Lehmann's bounds on two ¹Σ⁺ levels of Li₂H⁵⁺ (line, R = 0.6 bohr)

Two electrons move in the continuum around fixed nuclei: Li(1), Li(2) and H lie on a line in that order, with spacing R, where R = 0.6. In atomic units Ĥ = h₁ + h₂ + 1/r₁₂, with h = −∇²/2 − 3/r_Li(1) − 3/r_Li(2) − 1/r_H. Energies omit the nuclear repulsion, 3/0.6 + 9/0.6 + 3/1.2 = 22.5. The point group is C∞v, of whose rotations about the z axis only multiples of 45° are used to sort the states. In the sector ¹Σ⁺ (totally symmetric), the levels are E₀ ≤ E₁ ≤ …, with each multiplet counted once. Enclose the lowest few together.

Energy bounds are rounded outwards (lower ones and ρ down, upper ones up), and certified gaps are rounded up. The height above E₀ and its percentage come from the printed bounds.

The states of h below −1.97 are counted by the eigenvalues above 1 of its Birman–Schwinger kernel. Expanding that in 1518 Sturmians, with a bound on the rest, shows that eigenvalue number 15 is at most 0.935, so there are only 14: 6×σ + 3×π + δ. Gaussian orbitals |i⟩ approximate those, and 3×σ + 2×π more allow for correlation. Bounds on their residuals prove h ≥ Σ eᵢ|i⟩⟨i| − 1.97(1 − P), where P projects on all 21. These are the main ones used below, with their radius about the centre of charge, their mean inverse distance from each kind of centre (which shows where they sit) and their e:

orbital | √⟨r²⟩ | ⟨1/r_Li(1)⟩ | ⟨1/r_Li(2)⟩ | ⟨1/r_H⟩ | e
1σ | 0.495 | 2.51 | 2.90 | 1.27 | −11.616
2σ | 0.730 | 2.30 | 2.03 | 1.49 | −7.273
3σ | 1.31 | 0.95 | 1.25 | 1.09 | −4.258
4σ | 1.5 | 1.03 | 0.90 | 1.06 | −3.184
5σ | 1.8 | 0.82 | 0.79 | 0.69 | −2.839
6σ | 2.6 | 0.51 | 0.61 | 0.54 | −2.117

Without repulsion a configuration has its bare energy, the sum of its e. A state with an electron outside P is only known to lie above −11.616 − 1.97 = −13.586, a ceiling on every bound from these orbitals. Bazley's projection restores part of the repulsion: by Cauchy–Schwarz, 1/r₁₂ is at least the operator that is (Q r₁₂ Q)⁻¹ on a set Q of configurations and 0 elsewhere, so that replacement lowers every level.

Alone in Q, a configuration is lifted by 1/⟨r₁₂⟩, which is less than its true ⟨1/r₁₂⟩, while the others stay at their bare energies. The lowest few are:

sector | configuration | bare | ⟨r₁₂⟩ | bare + 1/⟨r₁₂⟩ | ⟨1/r₁₂⟩
¹Σ⁺ | (1σ)² | −11.616 − 11.616 = −23.232 | 0.6303 | −21.65 | 2.09
¹Σ⁺ | 1σ 2σ | −11.616 − 7.273 = −18.889 | 0.6612 | −17.38 | 2.07
¹Σ⁺ | 1σ 3σ | −11.616 − 4.258 = −15.874 | 1.287 | −15.10 | 1.12
¹Σ⁺ | 1σ 4σ | −11.616 − 3.184 = −14.800 | 1.454 | −14.11 | 0.922
¹Σ⁺ | (2σ)² | −7.273 − 7.273 = −14.546 | 0.9222 | −13.46 | 1.54
¹Σ⁺ | 1σ 5σ | −11.616 − 2.839 = −14.455 | 1.691 | −13.86 | 0.780
¹Σ⁺ | 1σ 6σ | −11.616 − 2.117 = −13.733 | 2.510 | −13.33 | 0.558

That projection supplies a ρ ≤ Eₙ. Take the lowest n Ritz functions ψ of K correlated Gaussians, with upper bounds λ and residuals r = (Ĥ − λ)ψ. If their matrix of (Ĥ − x)(Ĥ − ρ) has k negative eigenvalues, then at least k levels lie between x and ρ, so Eₙ₋ₖ > x. That is Lehmann's bound. Even with half its kinetic energy, h is certified to stay above −16.7. So with T the electrons' kinetic energy and any s > 0, Ĥ + c ≥ (T + s)/2 for c = 33.4 + s/2. Dividing the product by Ĥ + c gives a weighted bound, in which (ρ + c)μ takes the place of ‖r‖² when x is near λ, for a certified μ ≥ 2⟨r|(T + s)⁻¹|r⟩. For comparison, "one by one" estimates the gap from applying that to single functions from the top down, each taking as its ρ the better of the result for the level above and Bazley's bound on it.

¹Σ⁺ has 9·10/2 (σ⊗σ) + 5·6/2 (π⊗π) + 1·2/2 (δ⊗δ) = 61 configurations. With Q made from the lowest orbitals:

orbitals | size of Q | E₀ ≥ | E₁ ≥ | E₂ ≥
1 | 1 | −21.646 | −18.889 | −15.874
2 | 3 | −21.600 | −17.377 | −15.874
4 | 4 | −21.586 | −17.377 | −15.874
5 | 7 | −21.539 | −17.373 | −15.041
7 | 16 | −21.529 | −17.308 | −15.032
14 | 28 | −21.513 | −17.302 | −15.000
17 | 39 | −21.501 | −17.234 | −14.995
21 | 61 | −21.374 | −17.124 | −14.897

Take n = 2, ρ = −14.897, s = 10 and c = 38.4. In brackets is each Ritz value's gap to its weighted lower bound, with both rounded outwards:

K | λ₀ | λ₁ | seconds
8 | −21.098 (1.064) | −16.747 (3.779) | 0.5
16 | −21.205 (0.337) | −16.908 (1.410) | 1
32 | −21.235 (0.084) | −16.961 (0.333) | 2.2
64 | −21.243 (0.012) | −16.972 (0.062) | 5.1
128 | −21.2441 (0.0013) | −16.9746 (0.0055) | 15
256 | −21.24422 (0.00013) | −16.97486 (0.00064) | 53

At K = 256, the certified gaps compare with the estimates from the matrix's diagonal alone:

level | ‖r‖²/(ρ − λ) | unweighted gap | μ(ρ + c)/(ρ − λ) | weighted gap | one by one
E₀ | 1.21/6.34722 ≈ 0.19 | 0.20 | 3.10×10⁻⁵·23.503/6.34722 ≈ 0.00011 | 0.00013 | 0.00016
E₁ | 1.12/2.07786 ≈ 0.54 | 0.54 | 5.59×10⁻⁵·23.503/2.07786 ≈ 0.00063 | 0.00064 | 0.00063

level | leading configurations (uncertified) | best enclosure | height above E₀
E₀ | (1σ)² 99% | [−21.24435, −21.24422] | —
E₁ | 1σ 2σ 97% | [−16.97550, −16.97486] | [4.26872, 4.26949] (±0.0090%)